Bounds on the strength of the ¹A′ → ¹A″ line of HSBr

HSBr lies in the yz plane, with z pointing from S to Br and H on the +y side. It has S–H = 1.36 Å, S–Br = 2.24 Å and ∠HSBr = 95°. Ĥ is the Coulomb Hamiltonian of 14 electrons (38 more are frozen) in 9 orbitals: 15a′² 16a′² 17a′² 18a′² 6a″² 19a′² 7a″² of Hartree–Fock (RHF) in cc-pVDZ, and the 2 virtual combinations closest to the STO-3G space. Its rounded integrals define a finite-basis problem, not the continuum one. Energies are in mEh, with totals counted from E(RHF) = −2970.489 Eh. The Fock levels are 15a′ −1070 (59% on Br), 16a′ −920 (48% on S), 17a′ −584 (54% on S), 18a′ −497 (51% on Br), 6a″ −477 (61% on Br), 19a′ −425 (88% on Br), 7a″ −373 (59% on S), 20a′ 123 (57% on S) and 21a′ 370 (51% on H). Percentages are uncertified weights of orbitals on atoms and, below, of vectors in excitations i → a of the RHF determinant (only the largest are listed). The active orbitals are then relaxed to minimize the mean energy of the two states below (CASSCF), and keep their names.

ψ₀ is the lowest of 302 ¹A′ states and ψ₁ the lowest of 238 ¹A″ states (in Cs), ω above it. Bound T = |⟨ψ₁|Σx|ψ₀⟩|, with the sum over electrons, in bohr, and this component's oscillator strength f = ⅔ωT² (ω in Eh), given sharp floors under the next level of each symmetry. The trial pairs φ₀, φ₁ start from the determinant with RHF's occupations and its best combination of single excitations (rank 0/1), and are improved by the Ritz method in their Krylov spaces. Bounds are rounded outwards. Widths are taken from the printed bounds; other table entries, intermediate steps and diagnostics use unrounded values.

As an exception, the bounds on f come from the printed ones on T and ω. The sines s₀ and s₁ and the margin e are rounded up, and the percentage after “at least” down.

ψ₁ is 92% 7a″ → 20a′. The second levels, rounded down and proved by untimed Cholesky factorizations, are β = 142 for ¹A′ (88% 19a′ → 20a′) and 167 for ¹A″ (81% 6a″ → 20a′). Filling the highest eigenvalues of x in these orbitals, 1.06, 1.04, 0, 0, 0, 0 and 0, with 14 electrons gives ‖Σx‖ ≤ 4.2.

A trial state with mean energy E and spread σ is within an angle tan θ ≤ σ/(β − E) of its target; call the resulting sines s₀ and s₁. Let t = |⟨φ₁|Σx|φ₀⟩|, and let Δ_j = √(‖Σx φ_j‖² − t²) be the size of whatever else the operator makes of φ_j. Splitting each ψ along and across its φ, Cauchy–Schwarz puts T within e = s₁Δ₀ + s₀Δ₁ + s₀s₁‖Σx‖ of t cos θ₀ cos θ₁.

At Krylov 8, tan θ₀ ≤ 2.960/(142 + 37.714) and tan θ₁ ≤ 3.836/(167 − 87.053), so s₀ = 0.0165 and s₁ = 0.0480. There t = 0.06289, Δ₀ = 0.342 (59% 7a″ → 21a′ and 25% 6a″ → 21a′) and Δ₁ = 1.05 (81% 16a′ → 20a′ and 5.6% 17a′ → 20a′). So e = 0.0480×0.342 + 0.0165×1.05 + 0.0165×0.0480×4.2 ≈ 0.0371, and T lies between 0.9987×0.06289 − e and 0.06289 + e, in [0.025, 0.100]. Temple's corrections σ²/(β − E) are 0.0488 and 0.184, which put ω in [124.58, 124.82] about E₁ − E₀ = 124.767.
trial pair | dimensions | ms | t | Δ₀ | Δ₁ | s₀ | s₁ | T | ω | f
rank 0/1 | 1/4 | 0.3 | 0.08581 | 0.340 | 1.07 | 0.830 | 0.981 | [0, 4.8] | [−806, 435] | ≤ 6.7
Krylov 2 | 2/2 | 0.5 | 0.08259 | 0.358 | 1.06 | 0.422 | 0.787 | [0, 2.3] | [18, 168] | [0, 0.60]
Krylov 4 | 4/4 | 0.9 | 0.07214 | 0.342 | 1.05 | 0.132 | 0.356 | [0, 0.53] | [113, 129] | [0, 0.025]
Krylov 6 | 6/6 | 1 | 0.06561 | 0.341 | 1.05 | 0.0363 | 0.129 | [0, 0.17] | [123.4, 125.1] | [0, 0.0025]
Krylov 8 | 8/8 | 2 | 0.06289 | 0.342 | 1.05 | 0.0165 | 0.0480 | [0.025, 0.100] | [124.58, 124.82] | [0.00005, 0.00084]
Krylov 12 | 12/12 | 2 | 0.06337 | 0.342 | 1.05 | 0.00260 | 0.00742 | [0.058, 0.069] | [124.757, 124.763] | [0.00027, 0.00040]
Krylov 16 | 16/16 | 3 | 0.06365 | 0.343 | 1.05 | 0.000392 | 0.00338 | [0.0620, 0.0653] | [124.760, 124.762] | [0.000319, 0.000355]
Krylov 24 | 24/24 | 4 | 0.06359 | 0.343 | 1.05 | 1.15×10⁻⁵ | 0.000380 | [0.06344, 0.06374] | [124.760, 124.761] | [0.000334, 0.000338]

At Krylov 24, 92% of e comes from the upper state's angle alone; the upper state is 80 below its β, and the lower one 180. T's interval, of first order in the errors, is 0.47% of its middle wide, while ω's, of second order, is 0.00080%. This space has no diffuse or outer correlating orbitals, so the real line can lie far from the model's. The starting pair gives f = 0.000623, at least 84% too high.